Quantum energy of a crystal with the Heusler structure at T = 1/4

An infinite crystal has lattice vectors (0, 2, 2), (2, 0, 2) and (2, 2, 0), with A of mass 3 at (0, 0, 0), B of mass 1 at (1, 1, 1), (3, 3, 3) and C of mass 8 at (2, 2, 2). Each pair along a unit vector n has energy ½κ(n·(u − u′))² in its displacements, with κ = 6 at distance √3 and κ = 1 at distance 2. With ħ and Boltzmann's constant 1, bound W, the excess of the quantum over the classical mean energy per mode.

Bounds are rounded outwards (lower ones down, upper ones up), and the gaps between them come from the printed numbers.

W is the mean of g = T(y coth y − 1), y = 2√x, over the eigenvalues x = ω² of D, the matrix of force constants with each row divided by the mass of its site. As a sum of 2Tx/(x + ν²) over Matsubara frequencies ν, g(x) has derivatives of alternating sign. Since (a − b)² ≤ 2a² + 2b² for each spring, x is at most twice the highest ω² of one atom with the rest clamped, so x ≤ 36.

Site A has eight springs of 6 to mass 1 and six springs of 1 to mass 8, so its own block of D has eigenvalues 6, 6, 6 and it adds to tr D² 3×6² + 8×12 + 6×1/24 = 817/4.
Each of the two sites B has four springs of 6 to mass 8, four springs of 6 to mass 3 and six springs of 1 to mass 1, so its own block of D has eigenvalues 18, 18, 18 and it adds to tr D² 3×18² + 4×9/2 + 4×12 + 6×1 = 1044.
Site C has eight springs of 6 to mass 1 and six springs of 1 to mass 3, so its own block of D has eigenvalues 9/4, 9/4, 9/4 and it adds to tr D² 3×(9/4)² + 8×9/2 + 6×1/24 = 823/16.

For k = 0, 1, …, the moments mₖ = ⟨xᵏ⟩ begin 1, 177/16, 37499/192, 972445/256, 698823049/9216, then about 1.53311×10⁶. The means of (36 − x)xᵏ begin 399/16, 38965/192, 827507/256, 561465671/9216, then about 1.19667×10⁶. These means, and the rules and series below, use the unrounded moments.

A Gauss, Radau or Lobatto rule replaces the spectrum by a few weighted nodes with the same moments up to order K, fixing none, one or both ends of x's range as nodes. The others are the roots of a polynomial that is orthogonal under the weight which vanishes at those ends. The rule integrates a Hermite interpolant of g, whose remainder has one sign, so rules with a node at 0 give lower bounds and the others upper bounds.
K = 1: Lobatto gives (133/192) g(0) + (59/192) g(36), so W ≥ 0.845.
   Gauss gives g(177/16), so W ≤ 1.414.
K = 2: Radau gives 0.3734 g(0) + 0.6266 g(17.65), so W ≥ 1.159.
   Radau gives 0.8950 g(8.138) + 0.1050 g(36) ≈ 1.053 + 0.289, so W ≤ 1.342.
K = 3: Lobatto gives 0.3388 g(0) + 0.63478 g(15.928) + 0.02644 g(36) ≈ 0 + 1.1080 + 0.0727, so W ≥ 1.180.
   Gauss, from the roots of 672108x² − 15096051x + 35732471, gives 0.5098 g(2.689) + 0.4902 g(19.77) ≈ 0.292 + 0.967, so W ≤ 1.259.
K = 4: Radau, from the roots of x² − 25.00x + 98.04, gives 0.1709 g(0) + 0.3688 g(4.870) + 0.4603 g(20.13) ≈ 0 + 0.3149 + 0.9175, so W ≥ 1.232.
   Radau, from the roots of x² − 21.897x + 48.579, gives 0.49617 g(2.505) + 0.50087 g(19.39) + 0.0029627 g(36) ≈ 0.270 + 0.978 + 0.008, so W ≤ 1.256.

Gaps are relative to the last row's midpoint, W ≈ 1.25, and some odd K are skipped.
K | W ≥ | W ≤ | gap/W
5 | 1.238 | 1.252 | 1.1%
6 | 1.2448 | 1.2506 | 0.46%
7 | 1.2452 | 1.2481 | 0.23%
8 | 1.2468 | 1.2480 | 0.096%
10 | 1.24756 | 1.24776 | 0.016%
12 | 1.247617 | 1.247668 | 0.0041%
These rules and 12 exact moments took 2 s. The Wigner–Kirkwood series begins with about 3.688 − 17.36 + 128.6 − 1027 ≈ −912.1, with growing terms. At K = 8, knowing only x ≤ 72 gives W ≤ 1.2480, and having no ceiling W ≤ 1.2481, which multiply the gap by 1.0 and 1.1.

Taking diagonal elements on A alone, with moments 1, 6, 817/12, 57145/48, 13879817/576, 1166746103/2304, …, bounds its kinetic energy per coordinate: 0.569481 ≤ ⟨p²/2m⟩ ≤ 0.569492, where classically it is 1/8.